Frustrating spins 3/2 on a centred tetrahedron

All 5 sites have spin s = 3/2. H = Σ J Sᵢ·Sⱼ over 10 bonds:
J = 3 on 1–3, 2–3, 3–4
J = 1 on 3–5
J = x on 1–2, 1–4, 1–5, 2–4, 2–5, 4–5
As x rises from 0, bound the first point x* at which the ground state's total spin changes.

Bounds are rounded outwards (lower ones down, upper ones up), and the intercepts and slopes of the states' lines are rounded up. Percentages come from the printed bounds.

Write H = A + xB. For x ≤ 0, Lieb–Mattis applies to the sublattices {1,2,4,5} and {3}, of spins 4×3/2 = 6 and 3/2, so S = 9/2. Let E be the lowest energy with S = 9/2, and F that of the other 7 sectors. Certified diagonalization (<0.1 s) gives, at x = 0:
S | multiplets | energy ≥ | slope ⟨B⟩ ≤
1/2 | 20 | −18.001 | −4.499
3/2 | 34 | −22.501 | −1.499
5/2 | 36 | −23.613 | 2.238
7/2 | 30 | −25.030 | 7.209
9/2 | 20 | −26.678 | 13.316
11/2 | 10 | −13.121 | 13.262
13/2 | 4 | 3.253 | 13.330
15/2 | 1 | 22.499 | 13.501

Split B into solvable pieces, with S(…) summing spins:
  0.5 S(1,2,4,5)² ≥ 0
Subtract the squares' s(s+1) terms, 2×3.75 = 7.5. So B ≥ −7.5. By Weyl, F ≥ −25.03 − 7.5x while E's state at x = 0 gives E ≤ −26.677 + 13.316x, so x* ≥ 1.647/20.816 ≥ 0.0791.

E and F are concave, so they lie above their chords and below their states' lines ⟨A⟩ + x⟨B⟩. The spin holds while one of E's lines is under F's chords, and has changed once one of F's lines is under E's chords. A coarse scan first finds the spin changed at x = 0.5, so start there.
x = 0.5: E ≥ −20.045 with line −26.645 + 13.202x, and F ≥ −23.251 (S = 3/2) with line −22.499 − 1.499x.
  −26.677 + 13.316x minus F's chord is −1.647 at 0 and 3.232 at 0.5, so x* ≥ 0.5×1.647/4.879 ≥ 0.16.
  S = 7/2's line from x = 0, −25.029 + 7.209x, minus E's chord is 1.649 at 0 and −1.3795 at 0.5, so x* ≤ 0.5×1.649/3.0285 ≤ 0.28.
x = 0.2: E ≥ −24.018 with line −26.673 + 13.28x, and F ≥ −23.593 (S = 7/2) with line −25.024 + 7.158x.
  [0, 0.2] is safe: at worst, at 0.2, −24.017 < −23.593.
  −26.673 + 13.28x minus F's chord is −0.424 at 0.2 and 3.218 at 0.5, so x* ≥ 0.2 + 0.3×0.424/3.642 ≥ 0.234.
  −25.024 + 7.158x minus E's chord is 0.4256 at 0.2 and −1.4 at 0.5, so x* ≤ 0.2 + 0.3×0.4256/1.8256 ≤ 0.270.
x = 0.29: E ≥ −22.824 with line −26.668 + 13.26x, and F ≥ −22.972 (S = 5/2) with line −23.603 + 2.179x.
  −26.668 + 13.26x minus F's chord is −0.423 at 0.2 and 0.1494 at 0.29, so x* ≥ 0.2 + 0.09×0.423/0.5724 ≥ 0.2665.
  −25.024 + 7.158x minus E's chord is 0.4256 at 0.2 and −0.12418 at 0.29, so x* ≤ 0.2 + 0.09×0.4256/0.54978 ≤ 0.2697.
x = 0.268: E ≥ −23.1154 with line −26.6702 + 13.2648x, and F ≥ −23.1067 (S = 7/2) with line −25.0195 + 7.1377x.
  [0.2, 0.268] is safe: at worst, at 0.268, −23.115 < −23.107.
  −26.6702 + 13.2648x minus F's chord is −0.0085336 at 0.268 and 0.148592 at 0.29, so x* ≥ 0.268 + 0.022×0.0085336/0.1571256 ≥ 0.2691.
  −25.0195 + 7.1377x minus E's chord is 0.0088036 at 0.268 and −0.125567 at 0.29, so x* ≤ 0.268 + 0.022×0.0088036/0.1343706 ≤ 0.2695.

So 0.2691 ≤ x* ≤ 0.2695. The width is 0.15% of the lower end, and Weyl's bound reached 29% of that end. To first order in x, S = 7/2 would cross at (−25.03 + 26.678)/(13.316 − 7.209) ≈ 0.270. Classical spins start to cant near 0.300. Further diagonalization finds a ground state with S = 7/2 at x = 0.27; S = 3/2 at x = 0.5 and 1; S = 1/2 or 3/2 (tied to rounding) at x = 1.5; S = 1/2 at x = 2, 3 and 5; S = 3/2 at x = 10.